Eight particles with springs and Coulomb repulsion in two dimensions: the lowest level of each permutation symmetry

Eight particles of equal mass move in the two-dimensional continuum at zero total momentum, with H = Σpᵢ²/2m + Σv(rᵢⱼ) over 28 pairs and v(r) = r² + 3/r. Units are ħ = m = 1. Functions of their positions are sorted by Young diagrams, from the symmetric [8] to the antisymmetric [1,1,1,1,1,1,1,1]. Bound the bottom E of the spectrum for each diagram with at most four rows. Which orderings follow?

Bounds are rounded outwards (lower ones down, upper ones up). Gaps come from the printed numbers.

Pairs. At zero total momentum H is the sum over pairs of ap² + v with a = 2/8 (Hall–Post), so an even pair is above that operator's lowest even level, and an odd pair above its lowest odd one. These are at least 4.784 and 4.990. On average, even pairs outnumber odd ones by the diagram's content, Σ(column − row).
Stars. H is also half the sum, over each choice of a central particle, of the others moving independently around it in ap² + v with a = 1/7 (Lévy-Leblond). They must fill its levels as if each column of the diagram were one kind of fermion. Let Fₙ be the sum of the lowest n states; labels such as 1p count the levels within a partial wave. A column of length n then contributes [(8 − n)Fₙ + nFₙ₋₁]/2. The lowest states are at or above 4.578 (1s), 4.695 (1p ×2) and 5.005 (1d ×2).
diagram | content | even, odd pairs | pairs: E ≥
[8] | 28 | 28, 0 | 133.9
[7,1] | 20 | 24, 4 | 134.7
[6,2] | 14 | 21, 7 | 135.3
[6,1,1] | 12 | 20, 8 | 135.6
[5,3] | 10 | 19, 9 | 135.8
[5,2,1] | 7 | 17.5, 10.5 | 136.1
[5,1,1,1] | 4 | 16, 12 | 136.4
[4,4] | 8 | 18, 10 | 136.0
[4,3,1] | 4 | 16, 12 | 136.4
[4,2,2] | 2 | 15, 13 | 136.6
[4,2,1,1] | 0 | 14, 14 | 136.8
[3,3,2] | 0 | 14, 14 | 136.8
[3,3,1,1] | −2 | 13, 15 | 137.0
[3,2,2,1] | −4 | 12, 16 | 137.2
[2,2,2,2] | −8 | 10, 18 | 137.6
Stars beat pairs for none of these; for [2,2,2,2] they give 4 F₄ + 4 F₃ ≥ 131.7.

Upper bounds come from one determinant for each column, a product that has exactly that symmetry because the columns fill nested sets of oscillator orbitals, the lowest being exp(−r²/2s), filled in the order x, y, xx, xy, …. With Q quanta, their internal kinetic energy is (Q + 7)/2s, and their potential energy is a sum of Talmi integrals Iₖ, the means of v in the densities r²ᵏ exp(−r²/2s). As v is convex in r², any tangent α + λr² lies below it, and that solvable problem bounds E from the same side (envelope theory). The gap to the best lower bound is relative to the trial state's kinetic energy.
diagram | Q | ⟨V⟩ | s | E ≤ | envelope: E ≥ | gap
[8] | 0 | 28I₀ | 1 | 164.8 | 115.1 | 883%
[7,1] | 1 | 24I₀ + 4I₁ | 0.883 | 165.1 | 116.6 | 671%
[6,2] | 2 | (83/4)I₀ + (13/2)I₁ + (3/4)I₂ | 0.792 | 165.3 | 118.2 | 528%
[6,1,1] | 2 | 20I₀ + 8I₁ | 0.786 | 164.2 | 118.2 | 500%
[5,3] | 3 | (73/4)I₀ + (15/2)I₁ + (9/4)I₂ | 0.72 | 165.8 | 120.0 | 432%
[5,2,1] | 3 | 17I₀ + 10I₁ + I₂ | 0.711 | 163.7 | 120.0 | 392%
[5,1,1,1] | 4 | (31/2)I₀ + (45/4)I₁ − I₂ + (9/4)I₃ | 0.659 | 165.8 | 122.0 | 352%
[4,4] | 4 | (33/2)I₀ + 7I₁ + (9/2)I₂ | 0.663 | 166.8 | 122.0 | 371%
[4,3,1] | 4 | (59/4)I₀ + (21/2)I₁ + (11/4)I₂ | 0.652 | 163.8 | 122.0 | 325%
[4,2,2] | 4 | 14I₀ + 12I₁ + 2I₂ | 0.647 | 162.5 | 122.0 | 305%
[4,2,1,1] | 5 | (209/16)I₀ + (209/16)I₁ − (21/16)I₂ + (51/16)I₃ | 0.608 | 165.2 | 124.0 | 288%
[3,3,2] | 5 | 12I₀ + 12I₁ + 4I₂ | 0.598 | 162.3 | 124.0 | 254%
[3,3,1,1] | 6 | (91/8)I₀ + (107/8)I₁ − (7/8)I₂ + (33/8)I₃ | 0.567 | 165.5 | 126.2 | 249%
[3,2,2,1] | 6 | (83/8)I₀ + (117/8)I₁ − (3/8)I₂ + (27/8)I₃ | 0.561 | 163.4 | 126.2 | 226%
[2,2,2,2] | 8 | (489/64)I₀ + (255/16)I₁ − (37/32)I₂ + (63/16)I₃ + (105/64)I₄ | 0.499 | 164.7 | 130.8 | 180%

What follows. The bounds order 0 of the 105 pairs of diagrams.